Necessary and sufficient conditions for the finite-range well (1 − r²)³/r to bind

In the continuum in three dimensions, H = −∇² − g v(r) (ħ = 1, mass ½), with v(r) = (1 − r²)³/r for r < 1 and v = 0 beyond. For angular momenta ℓ = 0, 1, 3, 5, 6, 7 and 10, bound the coupling at which the first bound state appears.

Bounds and their coefficients are rounded outwards (lower bounds down, sufficient couplings up). The table of lower bounds and the errors come from the printed numbers.

With t = ln r and λ = ℓ + ½, a sector binds exactly when some w(t), which stands for √r times the radial function, has ∫(w′² + λ²w²) dt < g∫q w² dt, where q = r²v. Hölder's inequality and the sharp Sobolev inequality on the line then require g^p I(p) ≥ C(2λ)^(2p−1), with I(p) = ∫q^p dt and C = p^p Γ(p)²/((p − 1)^(p−1) Γ(2p)) (Glaser–Martin–Grosse–Thirring). p = 1 is Bargmann's condition.

I(1) = ∫₀¹ [1 − 3r² + 3r⁴ − r⁶] dr = 1 − 1 + 3/5 − 1/7 = 16/35 ≈ 0.457143, so g ≥ 35λ/8
I(5/4) ≈ 0.277553, so g ≥ 7.1892λ^(6/5)
I(3/2) ≈ 0.1734864, so g ≥ 8.2098λ^(4/3)
I(2) = ∫₀¹ [r − 6r³ + 15r⁵ − 20r⁷ + 15r⁹ − 6r¹¹ + r¹³] dr = 1/2 − 3/2 + 5/2 − 5/2 + 3/2 − 1/2 + 1/14 = 1/14 ≈ 0.0714286, so g ≥ 8.6409λ^(3/2)
I(3) = ∫₀¹ [r² − 9r⁴ + 36r⁶ − 84r⁸ + 126r¹⁰ − 126r¹² + 84r¹⁴ − 36r¹⁶ + 9r¹⁸ − r²⁰] dr = 1/3 − 9/5 + 36/7 − 28/3 + 126/11 − 126/13 + 28/5 − 36/17 + 9/19 − 1/21 = 65536/4849845 ≈ 0.01351301, so g ≥ 8.1069λ^(5/3)
I(4) = ∫₀¹ [r³ − 12r⁵ + 66r⁷ − 220r⁹ + 495r¹¹ − 792r¹³ + 924r¹⁵ − 792r¹⁷ + 495r¹⁹ − 220r²¹ + 66r²³ − 12r²⁵ + r²⁷] dr = 1/4 − 2 + 33/4 − 22 + 165/4 − 396/7 + 231/4 − 44 + 99/4 − 10 + 11/4 − 6/13 + 1/28 = 1/364 ≈ 0.00274725, so g ≥ 7.4948λ^(7/4)
I(6) = 1/7980 ≈ 0.000125313, so g ≥ 6.6695λ^(11/6)
p → ∞ is Hardy's bound. q peaks at r ≈ 0.378, where dq/dr = 1 − 9r² + 15r⁴ − 7r⁶ vanishes, and q ≤ 0.23802 gives g ≥ 4.2013λ².

The resulting lower bounds on g are:
ℓ | p = 1 | 5/4 | 3/2 | 2 | 3 | 4 | 6 | ∞
0 | 2.18 | 3.12 | 3.258 | 3.05 | 2.55 | 2.22 | 1.87 | 1.05
1 | 6.56 | 11.6 | 14.0 | 15.87 | 15.93 | 15.2 | 14.0 | 9.45
3 | 15.3 | 32.3 | 43.6 | 56.5 | 65.4 | 67.12 | 66.3 | 51.4
5 | 24.0 | 55.6 | 79.7 | 111 | 138 | 148.0 | 151.85 | 127
6 | 28.4 | 67.9 | 99.5 | 143 | 183 | 198.3 | 206.2 | 177
7 | 32.8 | 80.6 | 120 | 177 | 232 | 254 | 268.1 | 236
10 | 45.9 | 120 | 188 | 293 | 408 | 459 | 496 | 463

As v never rises, the s wave also needs √g ∫√v dr ≥ π/2 (Calogero–Cohn), and ∫√v dr ≈ 1.49832 gives g ≥ 1.09.

Any trial w gives a sufficient coupling, the left side's integral over the right's. Calogero's has a kink at r = R, and the Sobolev optimizers are smooth.
ℓ = 0: √min(r/R, R/r) with R = 0.29 gives 1/0.25594, or 3.91. √sech(ln(r/0.26)) gives (3π/8)/0.351255, or 3.354.
ℓ = 1: min(r/R, R/r)^(3/2) with R = 0.33 gives 3/0.13262, or 22.7. sech(3 ln(r/0.31)/2) gives 4/0.240069, or 16.67.
ℓ = 3: min(r/R, R/r)^(7/2) with R = 0.37 gives 7/0.064984, or 107.8. sech³(7 ln(r/0.33)/6) gives (64/5)/0.188298, or 67.98.
ℓ = 5: min(r/R, R/r)^(11/2) with R = 0.37 gives 11/0.042462, or 260. sech⁵(11 ln(r/0.34)/10) gives (512/21)/0.159507, or 152.86.
ℓ = 6: min(r/R, R/r)^(13/2) with R = 0.37 gives 13/0.036119, or 360. sech⁵(13 ln(r/0.35)/10) gives (6656/231)/0.138481, or 208.08.
ℓ = 7: min(r/R, R/r)^(15/2) with R = 0.37 gives 15/0.031407, or 478. sech⁸(15 ln(r/0.35)/16) gives (98304/2431)/0.148820, or 271.73.
ℓ = 10: min(r/R, R/r)^(21/2) with R = 0.38 gives 21/0.022546, or 932. sech⁸(21 ln(r/0.36)/16) gives (688128/12155)/0.1105047, or 512.32.

A validated node count gives the true thresholds, and relative errors are measured from the middle of its interval. The table has them for the better upper bound and for the best finite p above. Its last columns share out the latter's loss, unless that is negligible, between the two inequalities, in the true state (uncertified).
ℓ | between | upper bound's error | p | its error | Hölder's share | Sobolev's
0 | 3.3389 and 3.3390 | 0.45% | 3/2 | 2.4% | 85% | 15%
1 | 16.450 and 16.451 | 1.3% | 3 | 3.2% | 70% | 30%
3 | 67.753 and 67.754 | 0.33% | 4 | 0.94% | 74% | 26%
5 | 152.538 and 152.539 | 0.21% | 6 | 0.45% | 70% | 30%
6 | 207.514 and 207.515 | 0.27% | 6 | 0.63% | 68% | 32%
7 | 270.887 and 270.888 | 0.31% | 6 | 1.0% | 62% | 38%
10 | 511.400 and 511.401 | 0.18% | 6 | 3.0% | 57% | 43%